Temple's bound for Li₂H₆¹¹⁺ as a piece of the face-centred cubic lattice

Nuclei 1–8, of charges 1, 1, 1, 1, 3, 3, 1, 1, are fixed at (0,2,0), (1,1,0), (1,1,2), (2,0,2), (2,2,0), (2,2,2), (2,3,1) and (3,2,1), in units of 0.8/√2. An electron in ℝ³, at distances r₁, …, r₈ from them, has H = −½Δ − 1/r₁ − 1/r₂ − 1/r₃ − 1/r₄ − 3/r₅ − 3/r₆ − 1/r₇ − 1/r₈ in atomic units. We enclose its ground energy E from a trial function's mean ⟨H⟩ and variance σ².

Bounds are rounded outwards (lower ones down, upper ones up), and gaps come from the printed numbers. Each basis's ⟨H⟩ and Eckart's numerator are rounded up, and ρ and Eckart's denominator down.

The point group C₂ makes the sites within {1,4}, {2,3}, {5,6} and {7,8} equivalent. The distances, which the sums use unrounded, are
site | to 1 | to 2 | to 3 | to 4 | to 5 | to 6 | to 7 | to 8 | others' charge/distance, summed | ⟨H⟩ in its 1s orbital
1 | 0 | 0.8 | 1.39 | 1.96 | 1.13 | 1.6 | 1.39 | 1.79 | 8.29 | −7.26
2 | 0.8 | 0 | 1.13 | 1.39 | 0.8 | 1.39 | 1.39 | 1.39 | 10.2 | −8.05
5 | 1.13 | 0.8 | 1.39 | 1.6 | 0 | 1.13 | 0.8 | 0.8 | 8.63 | −13.0
7 | 1.39 | 1.39 | 1.39 | 1.79 | 0.8 | 0.8 | 0 | 0.8 | 11.5 | −8.43

The ground state has no node, so the group leaves it unchanged, and all trial functions below are invariant too. If ρ is at most the next level of that symmetry, then ⟨(H−E)(H−ρ)⟩ ≥ 0, so E ≥ ⟨H⟩ − σ²/(ρ − ⟨H⟩) once ⟨H⟩ < ρ. Birman–Schwinger with N Sturmian shells on each of the 8 sites and a bounded tail certifies these floors under the first three such levels:
N | lowest | second | third | time
2 | −18.4 | −12.7 | −12.2 | 50 ms
4 | −14.6 | −9.73 | −8.77 | 70 ms
6 | −14.3 | −9.61 | −7.98 | 0.2 s
8 | −14.2 | −9.60 | −7.83 | 1.1 s
9 | −14.14 | −9.591 | −7.794 | 1.9 s
So take ρ = −9.6.

As a first trial function u, add up
e^(−8rᵢ²) for i = 2,3;
3e^(−rᵢ²) + 10e^(−8rᵢ²) for i = 5,6;
3e^(−8rᵢ²) for i = 7,8.
With T = −½Δ and V = T − H, normalized u has ⟨T⟩ = 3.09, ⟨V⟩ = 16.40, ‖Tu‖² = 40.3, 2⟨Tu,Vu⟩ = 161.2 and ⟨V²⟩ = 323.4. So ⟨H⟩ is in [−13.32, −13.31] and σ² = ‖Hu‖² − ⟨H⟩² ≈ 40.3 − 161.2 + 323.4 − 177.2, from unrounded integrals, is at most 25.3, which gives E ≥ −13.32 − 25.3/3.71 ≥ −20.2.

Now give each site Gaussians with exponents 0.2×2.5ʲ, j = 0–31 for s, 1–10 for p, 1–6 for d and 2–4 for f, and keep their combinations of that symmetry; the interval integrals take 56 s. Temple uses the Ritz vector, and Lehmann's bound is Temple's maximized over the basis, which grows in j or in angular momentum, whichever gives the smaller σ². The split is the percentage of σ² within 0.04 of a site, from 0.04 to 0.4, and beyond 0.4 (uncertified).
basis | size | ⟨H⟩ | σ² ≤ | split | Temple | Lehmann | its gap/(−E)
s, j≤3 | 16 | −13.48 | 22.0 | 35/51/14 | −19.2 | −17.4 | 28%
s, j≤6 | 28 | −13.84 | 16.2 | 75/16/9 | −17.7 | −16.4 | 18%
s, j≤10 | 44 | −13.86 | 5.14 | 55/16/29 | −15.1 | −15.0 | 8.1%
s, j≤15 | 64 | −13.862 | 2.62 | 12/31/57 | −14.48 | −14.39 | 3.7%
sp, j≤15 | 184 | −14.0869 | 0.434 | 63/10/27 | −14.184 | −14.177 | 0.64%
sp, j≤20 | 204 | −14.0869 | 0.193 | 16/24/60 | −14.130 | −14.125 | 0.27%
spd, j≤20 | 324 | −14.09435 | 0.0335 | 83/5/12 | −14.1019 | −14.1015 | 0.051%
spd, j≤25 | 344 | −14.09435 | 0.00867 | 33/18/49 | −14.0963 | −14.0962 | 0.013%
spdf, j≤25 | 428 | −14.094485 | 0.00322 | 88/4/8 | −14.09521 | −14.09518 | 0.0049%
spdf, j≤31 | 452 | −14.094485 | 0.000613 | 34/23/43 | −14.09463 | −14.09461 | 0.00089%
In the last row Temple's bound is 0.000613/4.49 ≈ 0.00014 under ⟨H⟩, and beats the Sturmian floor −14.14.

Raising the top exponent from 1.8×10⁹ to 4.3×10¹¹ divides σ² by 5.3 and lifts Temple's bound by 0.00058, while the unrounded ⟨H⟩ moves by less than 10⁻⁹. A missing cusp costs variance in proportion to (charge × ψ)² at the site. The best ψ has |ψ| = 0.083 at {1,4}, |ψ| = 0.26 at {2,3}, |ψ| = 1.9 at {5,6} and |ψ| = 0.55 at {7,8}, which, counting every site, predicts shares of <1%, <1%, 99% and 1%; within 0.04 of the sites, the row spdf, j≤25 has <1%, <1%, 99% and 1%.

Leaving out some of the 452 functions moves the two unrounded bounds as follows:
left out | ⟨H⟩ rises by | Lehmann falls by
j>10 | 5.2×10⁻⁵ | 0.40
exponents up to 0.5 | 9.9×10⁻⁷ | 5.4×10⁻⁶
p | 0.0046 | 0.039
d | 0.0015 | 0.0079
f | 0.00013 | 0.00092
those on {1,4} | 0.00014 | 0.00065
those on {2,3} | 0.0011 | 0.0022
those on {5,6} | 0.34 | 1.5
those on {7,8} | 0.0053 | 0.011

With ρ = −12.7 from N = 2, Temple's last gap would be 0.00044 in place of 0.00014. Ignoring symmetry, ρ couldn't exceed the first excited level, about −12.15 (uncertified), which would widen the gap at least 2.3-fold. Lehmann's method with two levels under ρ = −7.8 gives E ≥ −14.09458. Its floor for the second level of this symmetry, with the second Ritz value, puts that level in [−9.58468, −9.58450], which is [4.50980, 4.51008] above E. By Eckart's inequality, at most (⟨H⟩ − E)/(ρ − E) ≤ 9.5×10⁻⁵/4.49 ≤ 2.2×10⁻⁵ of the last Ritz vector's squared norm lies outside the true state. Altogether −14.09458 ≤ E ≤ −14.094485.